Conditions for an energy difference from 2-RDM bounds: 8 electrons in 7 orbitals of the triplet [CH]=NO[S] with its H–C–N–O dihedral at 110°

The triplet CHNOS (SMILES [CH]=NO[S]), turned about its C–N bond so that the dihedral H–C–N–O is 110° (from 180°). Bond lengths in Å: C–N 1.22; C–H 1.07. We keep 8 electrons in 7 localized ROHF/cc-pVDZ orbitals of the triplet, and freeze the other 30. Filled in the mean field: 1 = σ(C–H), 2 = sp(C) − sp(N), 3 = π(C–N). Half filled: 4 = p(S), 5 = π*(C–N). Empty: 6 = π*′(C–N), 7 = σ*(C–H).

H = Σ h_pq E_pq + ½ Σ (pq|rs)(E_pq E_rs − δ_qr E_ps), where E_pq = a_p†a_q + b_p†b_q, and a and b annihilate up and down electrons. Our bounds are for this finite model, defined by these rounded integrals, with h_pq = h_qp, (pq|rs) = (qp|rs) = (rs|pq) and all others zero. Repulsion integrals under 15 were replaced by their mean field. All energies are in millihartree.
h11 = −3382, h22 = −3329, h33 = −3282, h44 = −1687, h55 = −2919, h66 = −2983, h77 = −2418, h12 = −18, h13 = −65, h15 = −8, h16 = −28, h17 = −339, h23 = −24, h25 = −93, h26 = −36, h34 = −70, h35 = −4, h36 = 32, h37 = −57, h45 = 7, h46 = −152, h47 = 2, h56 = −38, h57 = 59, h67 = 137
(11|11) = 691, (11|22) = 303, (11|33) = 384, (11|44) = 151, (11|55) = 446, (11|66) = 410, (11|77) = 637, (22|22) = 645, (22|33) = 481, (22|44) = 191, (22|55) = 401, (22|66) = 495, (22|77) = 299, (33|33) = 510, (33|44) = 185, (33|55) = 415, (33|66) = 510, (33|77) = 372, (44|44) = 458, (44|55) = 192, (44|66) = 189, (44|77) = 148, (55|55) = 476, (55|66) = 434, (55|77) = 420, (66|66) = 539, (66|77) = 392, (77|77) = 649
(13|13) = 26, (15|15) = 50, (16|16) = 35, (17|17) = 144, (23|23) = 28, (25|25) = 77, (26|26) = 33, (35|35) = 21, (36|36) = 149, (37|37) = 17, (56|56) = 24, (57|57) = 27, (67|67) = 18
(11|13) = 24, (11|15) = −20, (11|16) = 28, (11|17) = 33, (11|25) = 67, (11|26) = 15, (11|34) = 26, (11|35) = −16, (11|36) = 101, (11|37) = −17, (11|46) = 28, (11|56) = 28, (11|57) = 20, (22|17) = 48, (22|23) = 15, (22|25) = −91, (22|35) = 22, (22|36) = −118, (22|37) = 23, (22|46) = 15, (22|56) = −18, (22|57) = −23, (33|17) = 68, (33|34) = 18, (33|36) = −34, (33|37) = 23, (33|46) = 23, (33|57) = −19, (44|34) = −21, (44|46) = −22, (55|15) = 28, (55|17) = 83, (55|25) = 50, (55|34) = 19, (55|36) = 44, (55|46) = 21, (55|67) = 17, (66|17) = 84, (66|34) = 18, (66|36) = −28, (66|37) = 18, (66|46) = 24, (66|57) = −17, (77|13) = 27, (77|15) = −29, (77|16) = 25, (77|25) = 59, (77|34) = 24, (77|36) = 89, (77|37) = −17, (77|46) = 25, (77|56) = 24, (77|57) = 20
(13|16) = 27, (13|17) = −21, (15|17) = 17, (15|25) = 17, (15|57) = 19, (16|67) = 20, (17|25) = 19, (17|36) = 33, (17|37) = 16, (17|57) = −26, (23|26) = −18, (23|36) = −15, (25|35) = −18, (25|36) = 74, (25|56) = 17, (35|36) = −25, (36|56) = 24

Let Δ be the energy of the lowest doublet with 9 electrons less that of the lowest triplet with 8, which is the energy of attaching an electron within these orbitals. The difference of two lower bounds only estimates Δ. A rigorous window takes each lower bound against the other state's upper bound, so its width is the sum of the two gaps. Which conditions narrow it? The variational 2-RDM (two-electron reduced density matrix) lower bound, or bootstrap, is a semidefinite program. Its unknowns are the one- and two-body moments (expectation values), and it minimizes ⟨H⟩ under conditions that the true state meets. The moments that it finds, the minimizer, need not be those of any state. They can be taken real, and averaged over spin rotations. For an open shell, averaging over rotations makes the program smaller but the bound weaker. We start with the sum rules ⟨N⟩ = 8, ⟨E_pq N⟩ = 8⟨E_pq⟩ and ⟨S²⟩ = 2 for the triplet, or ⟨N⟩ = 9, ⟨E_pq N⟩ = 9⟨E_pq⟩ and ⟨S²⟩ = ¾ for the doublet, and with ⟨O†O⟩ ≥ 0 for every O that removes two electrons (the P condition), adds two (Q) or moves one (G). At each step we try further conditions, going on to larger ones, up to a limit, if none gains much. We shortlist them by their results, and from that list keep for both states the cheapest that narrows the window at least nine tenths as much as the best. Where a cost differs between the states we give the larger.

For orbital 1, say, α1 = a1†a1, β1 = b1†b1, α1′ = 1 − α1, n1 = E11, m1 = 2 − n1, q1 = n1 − 1, S1 is its spin, and z1, s1 and d1 project on zero, single and double occupation. Numbers are computed in floating point unless they are called proved. Proved bounds are rounded outwards. Unproved energies and gains can be off by 1 in their last digit, as we round them so that they add up. Working uses the printed numbers, an expectation value given without working uses the unrounded moments, and a 0 may be a small number rounded.

The upper bounds come from trial states. Their main configurations are given as the number of electrons in each orbital, with their weights rounded down.
With 8 electrons, the lowest triplet eigenvector is at −14616.808, with 2221100 93.9%, 2201120 2.5%, 2111210 1.1%, 0221102 0.60%, 2121200 0.37%, 2221010 0.19%.
With 9 electrons, the lowest doublet eigenvector is at −14604.036, with 2222100 91.7%, 2202120 2.4%, 2221110 1.9%, 2112210 1.0%, 0222102 0.59%, 2221200 0.37%.
They put Δ at 12.772.

Step 1. P, Q and G leave gaps of 9.421 and 7.379. So the difference of the two lower bounds has an error of +2.042, and the window on Δ has width 16.800.

We look at the triplet. We show a few of the moments, rounded, in units of 10⁻⁴. We mostly pick ones that differ a lot from the trial state's, or that a test below depends on.
moment | meaning | trial state | minimizer
q5 | excess electrons in π*(C–N) | 141 | −56
z3 | π(C–N) empty | 286 | 338
m2q5 | holes in orbital 2 times excess electrons in π*(C–N) | 165 | 210
S3·S4 | spin correlation of π(C–N) and p(S) | 3 | 163
S4·S6 | spin correlation of p(S) and π*′(C–N) | 12 | −310
E63² | a pair from π(C–N) to π*′(C–N) | −3136 | −3349
E52E63 | electrons from orbital 2 to π*(C–N) and from π(C–N) to π*′(C–N) | −1502 | −1742
Against the trial state, the minimizer changes the terms of H that move no electrons by +19.47. Among the others, it saves most on moving two electrons from orbital 2 and π(C–N) to π*(C–N) and π*′(C–N) (−3.55), then a pair from π(C–N) to π*′(C–N) (−3.17), then an electron from π*′(C–N) to σ*(C–H) (−2.96).

To find the numbered tests, we scan thousands of simple inequalities at the minimizer, and pick a few that it breaks, favouring short ones with a large estimated gain.

(1) X = m2 − q5, or 3 less the electrons in orbital 2 and π*(C–N), takes integer values, so X² ≥ X.
⟨X⟩ = ⟨m2 − q5⟩ = 302 − (−56) = 358
⟨X²⟩ = ⟨1 + m2 + 2 z2 − s5 − 2 m2q5⟩ = 10000 + 302 + 2(40) − 9738 − 2(210) = 224
⟨½X(X − 1)⟩ = ½(224) − ½(358) = −67, which is impossible. The trial state gives 21.

(2) The spin of p(S) can couple to π(C–N) only while that holds one electron, and S3·S4 is −¾ in a singlet and ¼ in a triplet. So S3·S4 ≤ ¼ s3.
⟨¼ s3 − S3·S4⟩ = ¼(195) − 163 ≈ −114, which is impossible. The trial state gives 34.

We look at the doublet.
moment | meaning | trial state | minimizer
n6 | electrons in π*′(C–N) | 930 | 1098
n6n7 | electrons in π*′(C–N) times electrons in σ*(C–H) | 40 | 168
S5·S6 | spin correlation of π*(C–N) and π*′(C–N) | 7 | 61
E71 | an electron from σ(C–H) to σ*(C–H) | −100 | −113
E61² | a pair from σ(C–H) to π*′(C–N) | −354 | −939
Against the trial state, the minimizer changes the terms of H that move no electrons by +13.06. Among the others, it saves most on moving an electron from σ(C–H) to σ*(C–H) (−2.86), then two electrons from orbital 2 and π(C–N) to π*(C–N) and π*′(C–N) (−2.25), then a pair from σ(C–H) to π*′(C–N) (−2.05).

Erdahl's T2 condition is ⟨O†O + OO†⟩ ≥ 0 for any sum O of products of a creator followed by two annihilators. The three-body terms cancel.
(3) This tests the amplitude for moving an electron from π*′(C–N) to σ*(C–H) with the T2 operators u = E61a7, v = E61a6 and w = E16a7, writing (u,v) for ⟨u†v + vu†⟩.
(u,u) = ⟨n7 + ½ m1n6 − ½ m1n7 − ½ n6n7 − 2 S1·S6⟩ = 275 + ½(177) − ½(421) − ½(168) − 2(4) = 61
(v,v) = ⟨n6 − d6 − 2 S1·S6⟩ = 1098 − 327 − 2(4) = 763
(w,w) = ⟨2 − m1 − n6 − n7 + ½ m1n6 + ½ m1n7 + ½ n6n7 − 2 S1·S6⟩ = 20000 − 225 − 1098 − 275 + ½(177) + ½(421) + ½(168) − 2(4) = 18777
(u,v) = ⟨E76 − ½ n6E76 − ½ E76m1⟩ = −247 − ½(−62) − ½(−43) = −194.5
(u,w) = ⟨E61²⟩ = −939
(v,w) = ⟨−½ E61E71⟩ = −½(89) = −44.5
For O = 19u + 5v + w, (O,O) = 361(61) + 25(763) + 18777 + 190(−194.5) + 38(−939) + 10(−44.5) = −13209, which is impossible. The trial state gives 17732.

T1 is like T2, but for products of three annihilators. T2′ extends T2 by letting each of its two squares add its own single annihilators, on any of the same orbitals, to O. Braces limit O to some orbitals. Three sets in braces give the orbitals for each of O's three factors. Doublet or quartet limits O to that spin. We can ask that a few orbitals have a positive reduced density matrix, with only the electron numbers and spins that the other orbitals can complete. Its higher moments are new unknowns, shared with any other condition on those orbitals.
A condition's cost is its number of Lagrange multipliers: one for an equation or inequality, and r(r + 1)/2 for each spin block with r rows, which makes 3724 for P, Q and G. Its gain is the rise in the bound when we add it and solve again.
To search for good orbitals for a type of condition, we estimate the gains of many choices for one state, solve with up to three of the most promising, and list the best for that state. Other candidates may just take the orbitals of a numbered test. In all we solve with 14 conditions, and list 8.
condition | cost | triplet's gain | doublet's gain | error | width
density matrix of {2,5} | 15 | 0.112 | 0.000 | +1.930 | 16.688
(2) for every choice of orbitals | 42 | 0.302 | 0.000 | +1.740 | 16.498
T2′ on {4,6} | 81 | 0.220 | 0.000 | +1.822 | 16.580
density matrix of {1,6,7} | 104 | 0.923 | 1.020 | +2.139 | 14.857
T2 on {1,3,5,7}†{1,7}{5,7} | 484 | 1.037 | 1.277 | +2.282 | 14.486
T2′ on {3,5,6}†{4,6}{3,4,6} | 573 | 1.234 | 0.174 | +0.982 | 15.392
T1 on {2,3,5}{4,5,6}{3,4,5,6} | 616 | 1.537 | 0.222 | +0.727 | 15.041
quartet T1 | 630 | 0.332 | 0.408 | +2.118 | 16.060
We keep T2 on {1,3,5,7}†{1,7}{5,7}, and the gaps become 8.384 and 6.102. The window is narrower, but the two errors cancel less well than before.

Step 2. The triplet has the larger gap.
moment | meaning | trial state | minimizer
S3·S4 | spin correlation of π(C–N) and p(S) | 3 | 164
S3·S5 | spin correlation of π(C–N) and π*(C–N) | −1 | 128
S4·S6 | spin correlation of p(S) and π*′(C–N) | 12 | −344
E64 | an electron from p(S) to π*′(C–N) | −10 | 291
E76 | an electron from π*′(C–N) to σ*(C–H) | −129 | −255

The negative eigenvalues of the whole T1 matrix, over spin orbitals, add up to −2820 in those units, with most weight on products of the orbitals 346 (11%), 356 (9%), 456 (5%) and 367 (5%). Those of T2 add up to −10575, led by 5†36 (4%), 4†36 (3%), 6†46 (3%) and 3†34 (3%).

(4) This tests the amplitude for moving an electron from p(S) to π*′(C–N) with the T1 operators u = a3a4b4, v = a3b4a6 and w = a3a6b6.
(u,u) = ⟨α3α4β4 + α3′α4′β4′⟩ = ⟨½ + ½ q4 − ½ s4 − ½ m3q4⟩ = 74
(v,v) = ⟨α3β4α6 + α3′β4′α6′⟩ = ⟨¼ m3 + ¼ n6 − ¼ m3q4 − ¼ m3n6 + ¼ q4n6 − ⅓ S3·S4 + ⅓ S3·S6 − ⅓ S4·S6⟩ = 125
(w,w) = ⟨α3α6β6 + α3′α6′β6′⟩ = ⟨½ m3 + d6 − ½ m3n6⟩ = 6
(u,v) = ⟨a6†a4α3′ − a6†a4β4⟩ = ⟨−½ E64 + ½ E64m4 + ⅙ E64m3 + ⅙ E63E34⟩ = −189
(u,w) = ⟨a6†b6†b4a4⟩ = ⟨½ E64²⟩ = −10
(v,w) = ⟨b6†b4α3′ − b6†b4α6⟩ = ⟨−½ E64n6 + ⅓ E64m3 − ⅙ E63E34⟩ = 43
For O = 7u + 6v − 2w, (O,O) = 49(74) + 36(125) + 4(6) + 84(−189) − 28(−10) − 24(43) = −8478, which is impossible. The trial state gives 904.

(5) W = S3·S6 − 3 S3·S5 vanishes unless π(C–N) has an unpaired electron. If only orbital 6 has one too, W ≥ −¾, and if only 5 has, W ≥ −¾. If both have, W is −½ in the quartet and ½ ± ½√13 in the doublets. So, rounding down, W ≥ −(11/8) s3.
⟨(11/8) s3 + S3·S6 − 3 S3·S5⟩ = (11/8)(201) + (−92) − 3(128) ≈ −200, which is impossible. The trial state gives 111.

We solve with 14 conditions, and list 7.
condition | cost | triplet's gain | doublet's gain | error | width
(4) with any coefficients | 6 | 0.658 | 0.000 | +1.624 | 13.828
T2′ on {4,6} | 81 | 0.199 | 0.000 | +2.083 | 14.287
(5) for every choice of orbitals | 210 | 0.209 | 0.000 | +2.073 | 14.277
quartet T2 on {1,2,3,6,7}†{1,6,7}{3,6,7} | 465 | 0.556 | 0.567 | +2.293 | 13.363
T2 on {2,3,5,6}†{3,4}{3,4,6} | 606 | 1.079 | 0.048 | +1.251 | 13.359
T1 on {1,3}{6,7}{1,3,4,5,6,7} | 606 | 1.970 | 0.875 | +1.187 | 11.641
T2′ on {1,6,7} | 606 | 0.459 | 0.378 | +2.201 | 13.649
We keep T1 on {1,3}{6,7}{1,3,4,5,6,7}, and the gaps become 6.414 and 5.227.

Step 3. The triplet has the larger gap.
moment | meaning | trial state | minimizer
m3q4 | holes in π(C–N) times excess electrons in p(S) | 2 | 104
S3·S4 | spin correlation of π(C–N) and p(S) | 3 | 78
S4·S6 | spin correlation of p(S) and π*′(C–N) | 12 | −102
E64 | an electron from p(S) to π*′(C–N) | −10 | 139
E52E63 | electrons from orbital 2 to π*(C–N) and from π(C–N) to π*′(C–N) | −1502 | −1739

(6) This tests the amplitude for moving an electron from p(S) to π*′(C–N) with the T2′ operators u = q4a3, v = E43a6 and w = E46a3.
(u,u) = ⟨1 − s4⟩ = 101
(v,v) = ⟨½ m3 + ½ n6 + ½ m3q4 − ½ m3n6 − ½ q4n6 − 2 S3·S4⟩ = 34
(w,w) = ⟨½ m3 + ½ n6 + ½ m3q4 − ½ m3n6 − ½ q4n6 − 2 S4·S6⟩ = 393
(u,v) = ⟨−½ E64 + ½ E64m4 + ½ E63E34⟩ = −107
(u,w) = ⟨E64 − E64m4 − ½ E64m3⟩ = 223
(v,w) = ⟨−¼ m3 − ¼ n6 − ¼ m3q4 + ¼ m3n6 + ¼ q4n6 + S3·S4 − S3·S6 + S4·S6⟩ = −20
For O = 3u + 2v − w, (O,O) = 9(101) + 4(34) + 393 + 12(−107) − 6(223) − 4(−20) = −1104, which is impossible. The trial state gives 384.

(7) This tests the amplitude for moving an electron from p(S) to π*′(C–N) with the T1 operators u = a3a4b4, v = a3b4a6 and w = b3a4a6.
(u,u) = ⟨α3α4β4 + α3′α4′β4′⟩ = ⟨½ + ½ q4 − ½ s4 − ½ m3q4⟩ = 45
(v,v) = ⟨α3β4α6 + α3′β4′α6′⟩ = ⟨¼ m3 + ¼ n6 − ¼ m3q4 − ¼ m3n6 + ¼ q4n6 − ⅓ S3·S4 + ⅓ S3·S6 − ⅓ S4·S6⟩ = 66
(w,w) = ⟨β3α4α6 + β3′α4′α6′⟩ = ⟨¼ m3 + ¼ n6 − ¼ m3q4 − ¼ m3n6 + ¼ q4n6 − ⅓ S3·S4 − ⅓ S3·S6 + ⅓ S4·S6⟩ = 64
(u,v) = ⟨a6†a4α3′ − a6†a4β4⟩ = ⟨−½ E64 + ½ E64m4 + ⅙ E64m3 + ⅙ E63E34⟩ = −110
(u,w) = ⟨−a6†b3†b4a3⟩ = ⟨⅙ E64m3 − ⅓ E63E34⟩ = −3
(v,w) = ⟨−a3†b4†b3a4⟩ = ⟨⅔ S3·S4⟩ = 52
For O = 3u + 3v − w, (O,O) = 9(45) + 9(66) + 64 + 18(−110) − 6(−3) − 6(52) = −1211, which is impossible. The trial state gives 294.

We solve with 31 conditions, and list 11. From a long list like this one we also drop some at random, but never the best of all for that state.
condition | cost | triplet's gain | doublet's gain | error | width
(7) with any coefficients | 6 | 0.354 | 0.000 | +0.833 | 11.287
T1 on {3,4,6} | 37 | 0.479 | 0.000 | +0.708 | 11.162
quartet T2 on {1,3,6}†{1,6,7}{3,6,7} | 171 | 0.142 | 0.217 | +1.262 | 11.282
(6) for every choice of orbitals | 210 | 0.119 | 0.000 | +1.068 | 11.522
T2 on {1,3,5,6}†{1,7}{1,6,7} | 606 | 0.096 | 0.180 | +1.271 | 11.365
quartet T1 | 630 | 0.160 | 0.180 | +1.207 | 11.301
T1 on {2,3,4,5,6} | 875 | 1.216 | 0.392 | +0.363 | 10.033
T1 on {1,3,4,5,6,7} | 2695 | 1.946 | 1.284 | +0.525 | 8.411
T2′ on {2,3,5,6} | 2928 | 1.094 | 0.514 | +0.607 | 10.033
T2′ on {2,3,4,5,6}†{3,4,6}{4,5,6} | 3705 | 1.307 | 0.461 | +0.341 | 9.873
quartet T2 on {1,2,3,5,6,7} | 4095 | 1.054 | 1.145 | +1.278 | 9.442
We keep T1 on {1,3,4,5,6,7}, and the gaps become 4.468 and 3.943.

Step 4. The triplet has the larger gap.
moment | meaning | trial state | minimizer
n6 | electrons in π*′(C–N) | 775 | 940
S2·S5 | spin correlation of orbital 2 and π*(C–N) | −13 | −72
S4·S6 | spin correlation of p(S) and π*′(C–N) | 12 | −31
E76 | an electron from π*′(C–N) to σ*(C–H) | −129 | −198
E52E63 | electrons from orbital 2 to π*(C–N) and from π(C–N) to π*′(C–N) | −1502 | −1676

We solve with 11 conditions, and list 8.
condition | cost | triplet's gain | doublet's gain | error | width
quartet T1 | 630 | 0.105 | 0.066 | +0.486 | 8.240
density matrix of {2,3,5,6} | 878 | 1.055 | 0.640 | +0.110 | 6.716
T2 on {2,3,4,5,6}†{2,3,6}{2,3,5,6} | 3315 | 0.609 | 0.271 | +0.187 | 7.531
T1 on {2,4,5,7}{4,5,6,7}{1,3,4,6,7} | 3786 | 0.552 | 0.203 | +0.176 | 7.656
T2′ on {2,3,5}†{2,3,5,6}{2,3,4,5,6} | 3868 | 0.640 | 0.369 | +0.254 | 7.402
all of T1 | 6958 | 1.399 | 0.877 | +0.003 | 6.135
T2 on {2,3,4,5,6}†{2,3,4,6}{2,3,4,5,6} | 8535 | 0.853 | 0.498 | +0.170 | 7.060
T2′ on {1,2,3,5,6}†{2,3,4,6}{2,3,5,6} | 9403 | 1.079 | 0.655 | +0.101 | 6.677
We keep all of T1, and the gaps become 3.069 and 3.066.

In one more step we find no promising test that differs much from the earlier ones. We solve with 6 conditions, but the one that we would keep narrows the window by only 10%. We stop without it.

For comparison, P, Q and G would leave 3.267 and 3.385 with all of T1 at a cost of 6958, or 0.433 and 0.362 with all of T2′ at a cost of 74781.

For the member of the multiplet with Sz = S, which S₊ annihilates, instead of the average over rotations, P, Q and G alone would cost 10675 and leave an energy gap of 3.637 for the triplet and 3.680 for the doublet.

For the conditions that we kept, the Lagrange multipliers write H as a constant plus terms with nonnegative expectation values (a sum-of-squares certificate, too long to print). Rounding them and the trial states, checking in exact arithmetic and rounding the result outwards proves −14619.878 ≤ E(triplet) ≤ −14616.807 and −14607.102 ≤ E(doublet) ≤ −14604.035.
So 9.705 ≤ Δ ≤ 15.843.